Effective mass along ∇x from the ground state's density, in a body-centred tetragonal lattice with space group I4cm

In the infinite continuum, H = −∇² + (∇²√ρ)/√ρ has ground state √ρ, where

ρ = 1 + 0.2 C₁ − 0.4 C₂
C₁ = sin 2z
C₂ = sin 2x sin y cos z − sin x sin 2y cos z

The coordinates are the phases of the reciprocal basis vectors, in which ∇² = ∂x² + ∂y² + 0.25∂z². For small k along ∇x the lowest band is φ|k|². Bound φ = m/m*, which is also a mean-field condensate's superfluid fraction at this density.

Bounds and percentage ranges are rounded outwards (lower limits down, upper ones up). Percentages come from the printed numbers.

For periodic u, the state √ρ exp(iκ(x + u)) has energy κ²J, where J = ⟨ρ|∇(x + u)|²⟩ is a mean over the cell. The best u is exact to order κ², so φ = min J. Subdividing the cell proves 0.28 ≤ ρ ≤ 1.72, so φ ≥ 0.28. By Cauchy–Schwarz, any conserved current also gives a lower bound. A uniform one gives φ ≥ 1/⟨1/ρ⟩ ≥ 0.92, and straight streamlines (Leggett) the mean of each line's harmonic mean, φ ≥ 0.95. At fixed x, ρ averages to 1, so no u(x) improves on φ ≤ 1.

Any u has a residual r = ∇·ρ∇(x + u), and correcting it would lower J by exactly ⟨r (−∇·ρ∇)⁻¹ r⟩. Replacing ρ there by its extremes puts the minimum between J − R/0.28 and J − R/1.72, where R = ⟨r (−∇²)⁻¹ r⟩. These 22 waves are needed, with −∇²f = tf:

wave | t | mean square
f₁ = cos 2x sin y cos z | 5.25 | 1/8
f₂ = cos x sin 2y cos z | 5.25 | 1/8
f₃ = sin x cos y | 2 | 1/4
f₄ = sin x cos y cos 2z | 3 | 1/8
f₅ = sin 2x | 4 | 1/2
f₆ = sin 2x cos 2z | 5 | 1/4
f₇ = cos 2x sin y sin z | 5.25 | 1/8
f₈ = cos x sin 2y sin z | 5.25 | 1/8
f₉ = cos 2x sin y sin 3z | 7.25 | 1/8
f₁₀ = cos x sin 2y sin 3z | 7.25 | 1/8
f₁₁ = sin 3x cos y | 10 | 1/4
f₁₂ = sin x cos 3y | 10 | 1/4
f₁₃ = sin 3x cos y cos 2z | 11 | 1/8
f₁₄ = sin x cos 3y cos 2z | 11 | 1/8
f₁₅ = sin 4x | 16 | 1/2
f₁₆ = sin 4x cos 2z | 17 | 1/4
f₁₇ = sin 3x cos 3y | 18 | 1/4
f₁₈ = sin 3x cos 3y cos 2z | 19 | 1/8
f₁₉ = sin 4x cos 2y | 20 | 1/4
f₂₀ = sin 2x cos 4y | 20 | 1/4
f₂₁ = sin 4x cos 2y cos 2z | 21 | 1/8
f₂₂ = sin 2x cos 4y cos 2z | 21 | 1/8

∇x·∇C₁ = 0 and ∇x·∇C₂ = 2 f₁ − f₂. So u = 0 has r = −0.8 f₁ + 0.4 f₂ and R = 0.8²×(1/8)/5.25 + 0.4²×(1/8)/5.25 ≈ 0.01905, giving 0.931 ≤ φ ≤ 0.989, which gains nothing from below. Next vary u in f₁ and f₂.

−∇·(C₁∇f₁) = (19/8) f₇ + (23/8) f₉
−∇·(C₂∇f₁) = (1/8) f₃ + (3/16) f₄ − (5/8) f₁₁ − (5/8) f₁₂ − (11/16) f₁₃ − (11/16) f₁₄ + f₁₅ + (17/16) f₁₆ + (9/8) f₁₇ + (19/16) f₁₈ − (5/4) f₁₉ − (21/16) f₂₁
−∇·(C₁∇f₂) = (19/8) f₈ + (23/8) f₁₀
−∇·(C₂∇f₂) = (1/8) f₃ + (3/16) f₄ − (1/4) f₅ − (5/16) f₆ + (5/8) f₁₁ − (5/8) f₁₂ + (11/16) f₁₃ − (11/16) f₁₄ − (9/8) f₁₇ − (19/16) f₁₈ + (5/4) f₂₀ + (21/16) f₂₂

With coefficients c₁ and c₂, J = 1 + 0.2 c₁ − 0.1 c₂ + 0.65625 c₁² + 0.65625 c₂². Near its minimum, u = −0.15 f₁ + 0.08 f₂ has J ≈ 0.98097 and
r = −0.0125 f₁ − 0.02 f₂ − 0.0035 f₃ − 0.00525 f₄ − 0.008 f₅ − 0.01 f₆ + 0.07125 f₇ − 0.038 f₈ + 0.08625 f₉ − 0.046 f₁₀ + 0.0575 f₁₁ + 0.0175 f₁₂ + 0.06325 f₁₃ + 0.01925 f₁₄ − 0.06 f₁₅ − 0.06375 f₁₆ − 0.1035 f₁₇ − 0.10925 f₁₈ + 0.075 f₁₉ + 0.04 f₂₀ + 0.07875 f₂₁ + 0.042 f₂₂.
Then R ≈ 0.0010262 (its largest parts being 14% from f₁₇, 12% from f₉ and 12% from f₇), so 0.9773 ≤ φ ≤ 0.9804. The best u has the symmetry of ∇x·∇ρ, and all such waves up to a cutoff give:

symmetrized waves in u | J ≤ | φ ≥ | φ ≤ | width/(1 − φ) | time
14 with t ≤ 5.25 | 0.9808 | 0.9776 | 0.9803 | 13% | 1 ms
31 with t ≤ 10 | 0.9806 | 0.9782 | 0.9802 | 9.9% | 4 ms
76 with t ≤ 17.25 | 0.9803 | 0.9787 | 0.9801 | 6.9% | 20 ms
171 with t ≤ 29.25 | 0.979788 | 0.979686 | 0.979772 | 0.42% | 13 ms
380 with t ≤ 51 | 0.979756 | 0.979742 | 0.979754 | 0.059% | 78 ms

So 1.020664 ≤ m*/m ≤ 1.020677. Second order in ρ − 1 gives 1 − 0.01905, which is provably too high, by 5.9% to 6.0% of 1 − φ. Along ∇z, φ lies in [0.9775, 0.9776], so that direction is heavier.

Changing the modulation gives:

ρ | second order | certified φ
1 + 0.1 C₁ − 0.2 C₂ | 0.9952 | [0.9951, 0.9952]
1 − 0.4 C₂ | 0.9810 | [0.9801, 0.9802]
1 + 0.2 C₁ | 1 | 1